Ground-state bootstrap of two coupled Kerr oscillators and one linear mode with one- and three-photon driving

Bosonic modes a, b and c have, with no cut-off on the number of quanta,
  H = a†²a² + 2a†a − (a†³ + a³) + b†²b² + 2b†b − (b†³ + b³) + 4c†c − 2(c† + c) − (a†b† + ab) − (b†c† + bc) − (a†c† + ac).
Bound its lowest eigenvalue E₀ on both sides.

Bounds, including derived ones, are rounded outwards (lower ones down, upper ones up). Widths and growth factors come from the printed numbers.

Means are taken in a ground state, averaged over (a, b) → (b, a) and complex conjugation, so they are real. The equations of motion are
  [a, H] = 2a†a² − 3a†² + 2a − b† − c†
  [b, H] = 2b†b² − 3b†² − a† + 2b − c†
  [c, H] = −a† − b† + 4c − 2
Stationarity, ⟨[O, H]⟩ = 0, gives
  O = a: 2⟨a†a²⟩ − 3⟨a²⟩ + 2⟨a⟩ − ⟨b⟩ − ⟨c⟩ = 0
  O = c: −⟨a⟩ − ⟨b⟩ + 4⟨c⟩ − 2 = 0
  O = a²: 4⟨a†a³⟩ − 6⟨a†a²⟩ + 6⟨a²⟩ − 2⟨b†a⟩ − 2⟨c†a⟩ − 6⟨a⟩ = 0
  O = ab: 2⟨a†a²b⟩ + 2⟨b†ab²⟩ − 3⟨b†a²⟩ − 3⟨b†²a⟩ − ⟨a†a⟩ + 4⟨ab⟩ − ⟨c†a⟩ − ⟨b†b⟩ − ⟨c†b⟩ − 1 = 0
  O = c²: −2⟨c†a⟩ − 2⟨c†b⟩ + 8⟨c²⟩ − 4⟨c⟩ = 0
No operator lowers the ground energy, so ⟨O†[H, O]⟩ ≥ 0:
  O = a: −2⟨a†²a²⟩ + 3⟨a³⟩ − 2⟨a†a⟩ + ⟨ab⟩ + ⟨ac⟩ ≥ 0
  O = a†: 2⟨a†²a²⟩ − 3⟨a³⟩ + 6⟨a†a⟩ − ⟨ab⟩ − ⟨ac⟩ + 2 ≥ 0
  O = c: ⟨ac⟩ + ⟨bc⟩ − 4⟨c†c⟩ + 2⟨c⟩ ≥ 0
  O = c†: −⟨ac⟩ − ⟨bc⟩ + 4⟨c†c⟩ − 2⟨c⟩ + 4 ≥ 0
  O = a†a: 9⟨a³⟩ + ⟨ab⟩ + ⟨ac⟩ ≥ 0
  O = a†b: 2⟨a†²b†a²b⟩ − 2⟨a†b†²ab²⟩ − 3⟨b†a³b⟩ + 3⟨a†ab³⟩ + ⟨a†a²b⟩ + 4⟨a†b†ab⟩ + ⟨a†abc⟩ − ⟨b†ab²⟩ − ⟨b†abc⟩ − 2⟨b†²b²⟩ + 3⟨b³⟩ + 2⟨ab⟩ + ⟨bc⟩ ≥ 0

By themselves, squares O†O with O above weight 2 add nothing, since their leading terms can't cancel. They count in the rows that impose both ⟨O†O⟩ ≥ 0 and ⟨O†[H, O]⟩ ≥ 0. The weights are 1 for a and b and 2 for c. The table has the least and greatest ⟨H⟩ that the constraints allow, for all O up to a weight, from exactly checked semidefinite duals. The width between them is relative to 1.32, the best upper bound's gain over the best coherent state, whose energy is about −5.151.

constraints | free moments | lower | upper | width | seconds
squares only | 32 | −6.59 | none | — | 0.05
both, weight 2 | 42 | −6.59 | −1.90 | 3.6 | 0.08
both, weight 3 | 146 | −6.4789 | −3.10 | 2.6 | 2
both, weight 4 | 364 | −6.47193 | −6.457 | 0.011 | 53

A trial state with 18 oscillator states a mode gives E₀ ≤ −6.47119. With constraints left out at weight 3, each bound's distance from the opposite end of the best interval, [−6.47193, −6.47119], grows by the factor in brackets:

restriction | lower | upper
O above weight 2 only annihilates | −6.58 (×14) | −1.92 (×1.3)
O above weight 2 has at most one creation operator | −6.497 (×3.3) | −2.27 (×1.2)
no O above weight 2 mixes modes | −6.526 (×7.1) | −2.17 (×1.3)
⟨O†[H, O]⟩ ≥ 0 only to weight 2, stationarity kept | −6.488 (×2.2) | −2.18 (×1.3)
⟨O†O⟩ only to weight 2 | −6.59 (×15) | −2.15 (×1.3)

With ⟨H⟩ at most the trial state's energy, the constraints bound other means, beside uncertified values.

mean of | certified at weight 3 | an optimum with squares only
a†a | [1.904, 1.923] | 1.93
c†c | [1.397, 1.412] | 1.38
a†²a² | [4.763, 4.835] | 4.82
a† + a | [2.680, 2.714] | 2.60
a†² + a² | [4.043, 4.110] | 3.90
a†b + b†a | [3.706, 3.771] | 3.58
a†b† + ab | [3.842, 3.883] | 3.92
a†b†ab | [4.097, 4.151] | 4.28

The best coherent state, rounded to a = 1.4, b = 1.4 and c = 1.2, gives E₀ ≤ −5.132. The ratio ⟨a†²a²⟩/⟨a†a⟩² is in [1.288, 1.334], so the quanta are bunched. The variance of i(a† − a) is in [0.69, 0.81], below the vacuum's 1. The covariance of a†a and b†b is positive, in [0.39, 0.53].